Ising model on the rhombohedral lattice of chains, with J₁, J₂, J₃, W and h

The infinite rhombohedral lattice of chains consists of the integer points (x, y, z) with x − y ≡ z mod 3, with metric R² = 10x² + 10xy + 10y² + z². Each site has a spin σ = ±1, and H = Σ J σᵢσⱼ + Σ W σᵢσⱼσₖ − Σ h σᵢ, counting each pair once, with couplings labelled by symmetry class. W acts on every image of the triangle (0,0,0), (1,0,1), (0,1,2) (6 per site).

class | R² | example | pairs per site
1 | 9 | (0,0,0) to (0,0,3) | 1
2 | 11 | (0,0,0) to (1,0,1) | 3
3 | 14 | (0,0,0) to (0,1,2) | 3

Bound the ground-state energy per site, E₀, for (J₁, J₂, J₃, W, h) = (3, −1, 1, −1, 1), (10, 8, 6, 1, 16) and (3, −1, 1, 1, 9).

With spatial averages M = ⟨σ⟩, C = ⟨σᵢσⱼ⟩ and T = ⟨σᵢσⱼσₖ⟩, the energy per site is E = J₁C₁ + 3J₂C₂ + 3J₃C₃ + 6WT − hM. An inequality that holds in every state of a small cluster can be averaged over all the cluster's symmetry images. That makes it a linear constraint on these moments in any configuration, periodic or not. Below, a, b, c, … are the values on a cluster's sites, in order, and brackets give the classes of their pairs. Each step adds a constraint that the last optimum violates, and minimizes E again. The steps were picked from a wider search, with the final certificate known.

For (3, −1, 1, −1, 1), E = −M + 3C₁ − 3C₂ + 3C₃ − 6T. Term by term, E ≥ −16 at the moments (M, C₁, C₂, C₃, T) = (1, −1, 1, −1, 1).
On the pair a (0,0,0), b (0,1,2) [in class 3], L₁ = ⟨(1−a)(1−b)⟩ = 1 − 2M + C₃ ≥ 0. It was −2 at the last optimum; now linear programming gives E ≥ −15 at (0, −1, 1, −1, 1).
On the triangle a (0,0,0), b (1,0,1), c (0,1,2) [ab, bc in class 2; ac in 3], ⟨(a−b+c)²⟩ = 3 − 4C₂ + 2C₃ ≥ 1, as the sum is odd, so L₂ = 1 − 2C₂ + C₃ ≥ 0. It was −2; now E ≥ −12 at (0, −1, 0, −1, 1).
On (0,0,0), (1,0,1), (0,0,3) [ac in 1; ab in 2; bc in 3], (a+b+c)² ≥ 1 gives L₃ = 1 + C₁ + C₂ + C₃ ≥ 0. It was −1; now E ≥ −34/3 at (1/3, −1, 1/3, −1/3, 1).
On (0,0,0), (0,0,3) [in class 1], L₄ = ⟨(1−a)(1−b)⟩ = 1 − 2M + C₁ ≥ 0. It was −2/3; now E ≥ −11 at (0, −1, 1/3, −1/3, 1).
On (0,0,0), (1,0,1), (0,1,2) [ab, bc in 2; ac in 3; abc in T], L₅ = ⟨(1+a)(1−b)(1+c)⟩ = 1 + M − 2C₂ + C₃ − T ≥ 0. It was −1; now E ≥ −9 at (0, −1, 0, 0, 1).
On the tetrahedron a (0,0,0), b (1,0,1), c (0,1,2), d (0,0,3), add these lines, whose means follow the arrows:
  ad → C₁
  −(abc + bcd) → −2T
Over 2⁴ states the least sum is −1, so L₆ = 1 + C₁ − 2T ≥ 0. It was −2; now E ≥ −28/5 at (1/5, −3/5, 1/5, −3/5, 1/5).
The certificate is E + 28/5 = (9/10)L₁ + (9/10)L₂ + (2/5)L₃ + (4/5)L₅ + (13/5)L₆, in which no term is negative. From above, a search of periodic cells suggests σ = −1 only where z ≡ 0, 1 mod 5 (5-site cell). Per cell 4 of 5, 6 of 15 and 12 of 15 pairs are antiparallel, which matches the optimum, so E₀ = −28/5.
Relative to the ordering energy (a uniformly random configuration’s energy minus this one’s), 28/5, the gap went 186%, 168%, 114%, 102%, 96%, 61%, 0, and dropping one constraint reopens it to 25% (L₁), 7.1% (L₃), 7.1% (L₅) or 61% (L₆). Dropping just L₂ costs nothing. For general couplings the multipliers are (6J₂ + 12J₃ + 3h − 6J₁ − 18W)/10 on L₁, (14J₁ − 24J₂ − 18J₃ + 42W + 3h)/10 on L₂, (2J₁ + 3J₂ + 6J₃ + 6W − h)/5 on L₃, (6J₂ + 12J₃ − 6J₁ − 18W − 2h)/5 on L₅ and (3J₁ − 3J₂ − 6J₃ − 6W + h)/5 on L₆. Varying h alone, the proof holds for −2 ≤ h ≤ 3. Above 3 the structure is beaten by σ = +1 everywhere, with moments (1, 1, 1, 1, 1).

For (10, 8, 6, 1, 16), E = −16M + 10C₁ + 24C₂ + 18C₃ + 6T. With L₁ to L₆, E ≥ −38 at (1/2, 0, −1, 0, −1).
On the sites of L₂, (a+b+c)² ≥ 1 gives L₇ = 1 + 2C₂ + C₃ ≥ 0. It was −1; now E ≥ −86/3 at (1/3, −1/3, −1/3, −1/3, −1).
On the tetrahedron a (0,0,0), b (1,0,1), c (0,1,2), d (0,0,3) [ad in 1; ab, bc, cd in 2; ac, bd in 3], ⟨(a+b+c+d−1)²⟩ = 5 − 8M + 2C₁ + 6C₂ + 4C₃ ≥ 1, so L₈ = 2 − 4M + C₁ + 3C₂ + 2C₃ ≥ 0. It was −4/3; now E ≥ −24 at (0, 0, 0, −1, −1).
On the sites of L₅, L₉ = ⟨(1+a)(1+b)(1+c)⟩ = 1 + 3M + 2C₂ + C₃ + T ≥ 0. It was −1; now E ≥ −22 at (1/7, −3/7, 1/7, −5/7, −1).
On the sites of L₅, L₁₀ = ⟨(1−a)(1+b)(1−c)⟩ = 1 − M − 2C₂ + C₃ + T ≥ 0. It was −8/7; now E ≥ −150/7 at (1/7, −5/7, −1/7, −1/7, −1).
On the sites of L₆, add:
  −(a + d) → −2M
  2ad → 2C₁
  ab + cd → 2C₂
  ac + bd → 2C₃
  abc + bcd → 2T
Over 2⁴ states the least sum is −2, so L₁₁ = 1 − M + C₁ + C₂ + C₃ + T ≥ 0. It was −8/7; now E ≥ −18 at (0, 0, 0, −1, 0).
The certificate is E + 18 = (3/2)L₃ + (19/4)L₈ + (9/4)L₉ + (15/4)L₁₁ + (1 + C₃). Take σ = −1 only where z ≡ 0, 1 mod 4 (4-site cell). Per cell 2 of 4, 6 of 12 and 12 of 12 pairs are antiparallel, which matches the optimum, so E₀ = −18.
Relative to the ordering energy, 18, the gap went 111%, 59%, 33%, 22%, 19%, 0, and dropping one constraint reopens it to 2.0% (L₃), 15% (L₈) or 19% (L₁₁). Dropping just L₉ costs nothing. As T = −(3/4)L₃ − (1/8)L₈ + (1/8)L₉ + (7/8)L₁₁, any configuration within ε of E₀ has −(1/2)ε ≤ T ≤ (7/30)ε.

For (3, −1, 1, 1, 9), E = −9M + 3C₁ − 3C₂ + 3C₃ + 6T. With L₁ to L₁₁, E ≥ −66/7 at (5/7, 3/7, −1/7, 3/7, −1).
On (0,0,0), (1,0,1) [in class 2], L₁₂ = ⟨(1−a)(1−b)⟩ = 1 − 2M + C₂ ≥ 0. It was −4/7; now E ≥ −9 at (1/2, 0, 0, 1/2, −1).
On the sites of L₆, add:
  ad → C₁
  abc + bcd → 2T
Over 2⁴ states the least sum is −1, so L₁₃ = 1 + C₁ + 2T ≥ 0. It was −1; now E ≥ −15/2 at (1/2, 0, 0, 0, −1/2).
The certificate is E + 15/2 = (9/8)L₄ + (3/16)L₈ + (21/8)L₁₀ + (27/16)L₁₂ + (27/16)L₁₃. Take σ = −1 only where z ≡ 0 mod 4 (4-site cell). Per cell 2 of 4, 6 of 12 and 6 of 12 pairs are antiparallel, which matches the optimum, so E₀ = −15/2.
Relative to the ordering energy, 15/2, the gap went 26%, 20%, 0, and dropping one constraint reopens it to 20% (L₄), 60% (L₁₀), 20% (L₁₂) or 20% (L₁₃). Dropping just L₈ costs nothing. The simpler choice of σ = −1 only where z ≡ 0 mod 3 (3-site cell) has moments (1/3, 1, −1/3, −1/3, −1), so the certificate's nonzero term is L₄ = 4/3, and it lies (9/8)·(4/3) = 3/2 above the lower bound.

The searches whose results were kept took 1 s.